Proving Temple's hypothesis for ¹Σ⁺, ³Σ⁺ and ³Π in FO¹⁵⁺ at R = 0.4 bohr

Two electrons move in the continuum around fixed nuclei: F and O are a distance R apart, where R = 0.4. In atomic units Ĥ = h₁ + h₂ + 1/r₁₂, with h = −∇²/2 − 9/r_F − 8/r_O. Energies omit the nuclear repulsion, 72/0.4 = 180. The point group is C∞v, of whose rotations about the z axis only multiples of 45° are used to sort the states. In each of the sectors ¹Σ⁺ (totally symmetric), ³Σ⁺ and ³Π (transforming like x), the levels are E₀ ≤ E₁ ≤ …, with each multiplet counted once. How much repulsion must a bound on E₁ keep for Temple's inequality to bound E₀?

Bounds are rounded outwards (lower ones and ρ down, upper ones up). Gaps and widths come from the printed numbers, and the gaps are rounded up.

For a normalized ψ of K symmetrized correlated Gaussians, λ = ⟨Ĥ⟩ is an upper bound and r = (Ĥ − λ)ψ is the residual. If λ < ρ ≤ E₁, then (Ĥ − E₀)(Ĥ − ρ) ≥ 0, which gives Temple's E₀ ≥ λ − ‖r‖²/(ρ − λ). Even with half its kinetic energy, h is certified to stay above −107. So with T the electrons' kinetic energy and any s > 0, Ĥ + c ≥ (T + s)/2 for c = 214 + s/2. Dividing the product by Ĥ + c discounts the residual's short wavelengths, and gives the weighted bound E₀ ≥ λ − μ(ρ + c)/(ρ − λ) for a certified μ ≥ 2⟨r|(T + s)⁻¹|r⟩. Both norms are rounded up far enough to cover the rounding of λ.

The states of h below −12.6 are counted by the eigenvalues above 1 of its Birman–Schwinger kernel. Expanding that in 1300 Sturmians, with a bound on the rest, shows that eigenvalue number 14 is at most 0.948, so there are only 13: 5×σ + 3×π + δ. Gaussian orbitals |i⟩ approximate those, and 3×σ + 2×π more, marked °, allow for correlation. Bounds on their residuals prove h ≥ Σ eᵢ|i⟩⟨i| − 12.6(1 − P), where P projects on all 20. These are the main ones used below, with their radius about the centre of charge, their mean inverse distance from each kind of centre (which shows where they sit) and their e:

orbital | √⟨r²⟩ | ⟨1/r_F⟩ | ⟨1/r_O⟩ | e
1σ | 0.244 | 7.42 | 3.98 | −62.918
2σ | 0.292 | 4.54 | 7.01 | −50.047
1π | 0.440 | 2.71 | 2.56 | −26.870
3σ | 0.619 | 2.36 | 1.95 | −22.188
4σ | 0.52 | 2.68 | 2.72 | −19.414
5σ | 0.73 | 1.88 | 2.13 | −18.018
2π | 0.64 | 1.97 | 1.99 | −16.644
6σ° | 0.58 | 3.98 | 3.11 | −9.652
7σ° | 0.47 | 5.43 | 5.29 | −7.103
4π° | 0.55 | 3.21 | 3.33 | −5.104
8σ° | 0.57 | 4.69 | 4.97 | −4.727
5π° | 0.66 | 3.22 | 2.76 | −2.488

Without repulsion a configuration has its bare energy, the sum of its e. A state with an electron outside P is only known to lie above −62.918 − 12.6 = −75.518, a ceiling on every bound from these orbitals. Bazley's projection restores part of the repulsion: by Cauchy–Schwarz, 1/r₁₂ is at least the operator that is (Q r₁₂ Q)⁻¹ on a set Q of configurations and 0 elsewhere, so that replacement lowers every level. A bound is set either by an eigenvalue of the matrix inside Q or by something left outside. Q starts from the lowest two configurations. Each later step adds the lowest one outside if that holds the bound down, and otherwise the one that gains most at that step. The first few give a certificate: with their bare energies D on a diagonal and a rounded matrix M ≥ Q r₁₂ Q, completing squares in D + M⁻¹ − x leaves as many negative ones as there are eigenvalues below x. That is done with the exact M⁻¹ and shown rounded, without terms under 0.0005, and rounding M and x can leave it a little below the table's row for the same configurations. The conclusions use each table's last row, and not these short certificates. Each table also shows how far below λ the two bounds on E₀ fall with that ρ, rounded up.

¹Σ⁺ has 8·9/2 (σ⊗σ) + 5·6/2 (π⊗π) + 1·2/2 (δ⊗δ) = 52 configurations. With K = 256 (42 s), λ = −121.352622, ‖r‖² = 28.9, s = 50, c = 239 and μ = 1.95×10⁻⁵.

added to Q | its bare energy | ρ set by | ρ | ρ − λ | Temple gap | weighted gap
nothing |  | 1σ 2σ | −112.97 | 8.382622 | 3.45 | 0.000294
(1σ)² | −62.918 − 62.918 = −125.836 | 1σ 2σ | −112.97 | 8.382622 | 3.45 | 0.000294
1σ 2σ | −62.918 − 50.047 = −112.965 | Q's matrix | −109.31 | 12.042622 | 2.40 | 0.000211
1σ 5σ | −62.918 − 18.018 = −80.936 | Q's matrix | −109.24 | 12.112622 | 2.39 | 0.000209
1σ 8σ° | −62.918 − 4.727 = −67.645 | Q's matrix | −109.11 | 12.242622 | 2.37 | 0.000207
2σ 7σ° | −50.047 − 7.103 = −57.150 | Q's matrix | −109.05 | 12.302622 | 2.35 | 0.000206
2σ 4σ | −50.047 − 19.414 = −69.461 | Q's matrix | −108.99 | 12.362622 | 2.34 | 0.000206
all 52 |  | Q's matrix | −108.61 | 12.742622 | 2.27 | 0.000200

Dropping the repulsion already gives ρ > λ. For the first three, with x = −109.247:

rows of M | rows of M⁻¹, to four decimals | diagonal of D + M⁻¹ − x
0.294  −0.057  −0.009 | 3.5448  0.7236  0.1040 | −13.0442
−0.057  0.288  −0.061 | 0.7236  3.6824  0.3162 | −0.0356
−0.009  −0.061  0.731 | 0.1040  0.3162  1.3957 | 29.7067

The quadratic form is about 29.707(v₃ + 0.004v₁ + 0.011v₂)² − 13.045(v₁ − 0.055v₂)² + 0.0011v₂². Outside Q nothing is below (2σ)² at −100.094, so E₁ ≥ −109.247, against the table's −109.24.

³Σ⁺ has 8·7/2 (σ⊗σ) + 5·4/2 (π⊗π) = 38 configurations. With K = 256 (42 s), λ = −110.449444, ‖r‖² = 27.8, s = 50, c = 239 and μ = 2.30×10⁻⁵.

added to Q | its bare energy | ρ set by | ρ | ρ − λ | Temple gap | weighted gap
nothing |  | 1σ 3σ | −85.106 | 25.343444 | 1.10 | 0.000140
1σ 2σ | −62.918 − 50.047 = −112.965 | 1σ 3σ | −85.106 | 25.343444 | 1.10 | 0.000140
1σ 3σ | −62.918 − 22.188 = −85.106 | Q's matrix | −83.475 | 26.974444 | 1.04 | 0.000133
1σ 6σ° | −62.918 − 9.652 = −72.570 | Q's matrix | −83.358 | 27.091444 | 1.03 | 0.000133
2σ 5σ | −50.047 − 18.018 = −68.065 | Q's matrix | −83.334 | 27.115444 | 1.03 | 0.000133
2σ 8σ° | −50.047 − 4.727 = −54.774 | Q's matrix | −83.318 | 27.131444 | 1.03 | 0.000132
1π 5π° | −26.870 − 2.488 = −29.358 | Q's matrix | −83.306 | 27.143444 | 1.03 | 0.000132
all 38 |  | Q's matrix | −83.270 | 27.179444 | 1.03 | 0.000132

Dropping the repulsion already gives ρ > λ. For the first three, with x = −83.36:

rows of M | rows of M⁻¹, to four decimals | diagonal of D + M⁻¹ − x
0.445  −0.012  −0.010 | 2.2501  0.0596  0.0594 | −27.3549
−0.012  0.614  −0.161 | 0.0596  1.7684  0.5283 | 0.0224
−0.010  −0.161  0.540 | 0.0594  0.5283  2.0105 | 12.8005

The quadratic form is about −27.355(v₁ − 0.002v₂ − 0.002v₃)² + 12.801(v₃ + 0.041v₂)² + 0.0007v₂². Outside Q nothing is below 1σ 4σ at −82.332, so E₁ ≥ −83.36, against the table's −83.358.

³Π has 8·5 (σ⊗π) + 5·1 (π⊗δ) = 45 configurations. With K = 256 (62 s), λ = −87.41340, ‖r‖² = 34.1, s = 50, c = 239 and μ = 0.000166. This ψ also reaches ³Φ, which Bazley's bound puts above −75.518.

added to Q | its bare energy | ρ set by | ρ | ρ − λ | Temple gap | weighted gap
nothing |  | 1σ 2π | −79.562 | 7.85140 | 4.35 | 0.00338
1σ 1π | −62.918 − 26.870 = −89.788 | 1σ 2π | −79.562 | 7.85140 | 4.35 | 0.00338
1σ 2π | −62.918 − 16.644 = −79.562 | Q's matrix | −77.999 | 9.41440 | 3.63 | 0.00284
1σ 4π° | −62.918 − 5.104 = −68.022 | Q's matrix | −77.870 | 9.54340 | 3.58 | 0.00281
2σ 1π | −50.047 − 26.870 = −76.917 | Q's matrix | −77.865 | 9.54840 | 3.58 | 0.00281
3σ 2π | −22.188 − 16.644 = −38.832 | Q's matrix | −77.861 | 9.55240 | 3.57 | 0.00281
3σ 4π° | −22.188 − 5.104 = −27.292 | Q's matrix | −77.858 | 9.55540 | 3.57 | 0.00280
all 45 |  | Q's matrix | −77.840 | 9.57340 | 3.57 | 0.00280

Dropping the repulsion already gives ρ > λ. For the first three, with x = −77.875:

rows of M | rows of M⁻¹, to four decimals | diagonal of D + M⁻¹ − x
0.488  −0.032  −0.007 | 2.0581  0.1206  0.0674 | −9.8549
−0.032  0.644  −0.175 | 0.1206  1.7139  0.5707 | 0.0269
−0.007  −0.175  0.527 | 0.0674  0.5707  2.0879 | 11.9409

The quadratic form is about 11.941(v₃ + 0.006v₁ + 0.048v₂)² − 9.855(v₁ − 0.012v₂)² + 0.0010v₂². Outside Q nothing is below 2σ 1π at −76.917, so E₁ ≥ −77.875, against the table's −77.870.

Below, E₀ is enclosed by λ and the smallest gap. Separate Ritz calculations bound E₁ from above. The width of E₀'s enclosure is given relative to the ionization energy (the ion's ground energy, from a separate trial function, less this level's upper bound: −62.913 + 121.352 = 58.439 for ¹Σ⁺, −62.913 + 110.449 = 47.536 for ³Σ⁺, −62.913 + 87.413 = 24.500 for ³Π).

sector | leading configurations of E₀ → E₁ (uncertified) | E₀ | width | E₁ | E₁ − E₀
¹Σ⁺ | (1σ)² (99%) → 1σ 2σ (98%) | [−121.352822, −121.352622] | 0.00034% | [−108.61, −108.089] | [12.742, 13.264]
³Σ⁺ | 1σ 2σ (over 99%) → 1σ 3σ (over 99%) | [−110.449576, −110.449444] | 0.00028% | [−83.27, −83.219] | [27.179, 27.231]
³Π | 1σ 1π (over 99%) → 1σ 2π (99%) | [−87.41620, −87.41340] | 0.011% | [−77.84, −77.721] | [9.573, 9.696]

The second Ritz value of ψ's Gaussians, −82.987 in ³Σ⁺ and −77.629 in ³Π, is above E₁ and would be a false ρ. The lowest triplet is ³Σ⁺, as the same methods give ³Π ≥ −87.41620, ³Δ ≥ −76.015 and at least −75.518 in every other sector.